Certifying the spin gap of a Möbius ladder with 5 rungs in the Hubbard model

The 10 sites have one orbital each, and the 15 bonds are 1–2–…–10, 1–6, 1–10, 2–7, 3–8, 4–9 and 5–10. The Hamiltonian is H = −t Σ hᵢⱼ + U Σ nᵢ↑nᵢ↓, where hᵢⱼ = Σσ (c†ᵢσ cⱼσ + h.c.) hops along a bond. Here t = 1 and U = 6, so energies are in units of t.

For 10 electrons in this finite lattice model, E(S) is the lowest energy with total spin S. Which spin lies lowest, and by how much?

Bounds are rounded outwards (lower ones down, upper ones up). Gaps and percentages come from the rounded numbers.

The one-electron levels are ±3, ±1.618 (twice) and ±0.618 (twice), so 10 free electrons close a shell below a gap of 1.236. Sites 1, 3, 5, 7 and 9 form one sublattice, against five in the other, so Lieb's theorem gives S = 0, but not the size of the gap. The table has the first four of the six possible spins.

S | multiplets | free electrons | E(S) ≤ (Lanczos vector)
0 | 19,404 | −14.94 | −5.563
1 | 29,700 | −13.71 | −5.195
2 | 12,375 | −12.47 | −4.555
3 | 1,925 | −9.24 | −3.512

The trial states suggest Δ = E(1) − E(0) ≈ 0.368, but a positive lower bound on Δ needs a lower bound on E(1) above −5.563. We minimize ⟨H⟩ over moments for which ⟨A†B⟩ is a positive semidefinite matrix, and verify the dual solution in interval arithmetic. The sector enters as ⟨A†Z⟩ = 0 for Z = Σnᵢ − 10 and the total Sᶻ − S and S⁺, which annihilate a multiplet's top state. Moments are averaged over particle–hole conjugation and the 20 permutations of the sites that preserve H. Rung 0 draws A and B from 1, cᵢσ, nᵢ, nᵢ↑nᵢ↓, cᵢ↑cᵢ↓ and the spins Sᵢ, and each later rung adds a family, all together with adjoints, spin-rotated images and i ↔ j.

rung | added | moments | seconds | E(0) ≥ | E(1) ≥ | Δ ≥ | Δ ≤
0 | – | 24 and 37 | 0.08 | −14.945 | −13.709 | −8.146 | 9.750
1 | nᵢ↓cᵢ↑ on the 10 sites | 29 and 47 | 0.08 | −7.023 | −6.592 | −1.029 | 1.828
2 | Sᶻᵢcⱼ↑ + S⁻ᵢcⱼ↓ on the 15 bonds | 54 and 101 | 0.1 | −6.189 | −5.894 | −0.331 | 0.994
3 | Sᶻᵢcₖ↑ + S⁻ᵢcₖ↓ on the 20 pairs i, k two bonds apart | 118 and 233 | 0.5 | −5.902 | −5.612 | −0.049 | 0.707
4 | Sᵢ×Sⱼ on the 15 bonds | 128 and 256 | 0.5 | −5.902 | −5.612 | −0.049 | 0.707
5 | c†c and cc on all 45 pairs (the D, Q and G conditions) | 224 and 503 | 1.9 | −5.850 | −5.545 | 0.018 | 0.655
6 | nᵢcⱼ↑ on the 15 bonds | 277 and 615 | 2.4 | −5.832 | −5.526 | 0.037 | 0.637
7 | Sᶻᵢ(nⱼ↓ − ½)cⱼ↑ + S⁻ᵢ(nⱼ↑ − ½)cⱼ↓ on the 15 bonds | 350 and 769 | 3.9 | −5.725 | −5.447 | 0.116 | 0.530

Rung 5 is the first to prove Δ > 0, and the last bracket is 113% as wide as the expected gap. For the other spins, rung 2 without the condition on S⁺ gives E(S) ≥ −5.078 for all S ≥ 2. So the ground state is a singlet, and these bounds put every other spin at least 0.116 higher. The differences of each rung's two lower bounds, 0.431, 0.295, 0.290, 0.290, 0.305, 0.306 and 0.278 from rung 1 on, are only estimates. At rung 7, a rotation-invariant mixture with only ⟨S²⟩ ≥ 2 has 350 moments and gives E(1) ≥ −5.656, a loss of 0.209. Keeping Sᶻ = 1 but dropping the condition on S⁺ gives −5.450, a loss of 0.003.

Some uncertified moments at rung 7, beside the symmetry-averaged trial states', are:

moment | S = 0, optimum | S = 0, trial | S = 1, optimum | S = 1, trial
⟨Sᶻ₁⟩ | 0.000 | 0.000 | 0.100 | 0.100
⟨h₁₂⟩ | 0.770 | 0.756 | 0.674 | 0.644
⟨h₁₆⟩ | 0.510 | 0.495 | 0.575 | 0.566
electrons per orbital at −1.618 | 1.669 | 1.647 | 1.629 | 1.597
electrons per orbital at −0.618 | 1.435 | 1.428 | 1.308 | 1.282
electrons per orbital at 0.618 | 0.565 | 0.572 | 0.692 | 0.718
electrons per orbital at 1.618 | 0.331 | 0.353 | 0.371 | 0.403

For other values of U the first rungs give these lower bounds on Δ.

U | E(0) ≤ | E(1) ≤ | difference | rung 1 | rung 2 | rung 3 | rung 4 | rung 5 | rung 6 | rung 7
−8 | −44.375 | −39.442 | 4.933 | 2.536 | 2.759 | 2.946 | 2.953 | 3.695 | 3.713 | 3.727
−2 | −20.581 | −19.118 | 1.463 | 0.618 | 0.683 | 0.830 | 0.832 | 1.269 | 1.279 | 1.292
1 | −12.603 | −11.562 | 1.041 | 0.663 | 0.822 | 0.889 | 0.889 | 1.001 | 1.006 | 1.010
2 | −10.581 | −9.723 | 0.858 | 0.130 | 0.462 | 0.576 | 0.576 | 0.734 | 0.749 | 0.760
4 | −7.502 | −6.944 | 0.558 | −0.680 | −0.090 | 0.133 | 0.133 | 0.263 | 0.287 | 0.329
8 | −4.375 | −4.100 | 0.275 | −1.074 | −0.371 | −0.075 | −0.075 | −0.039 | −0.024 | 0.071
16 | −2.335 | −2.181 | 0.154 | −0.727 | −0.239 | −0.015 | −0.013 | 0.002 | 0.007 | 0.077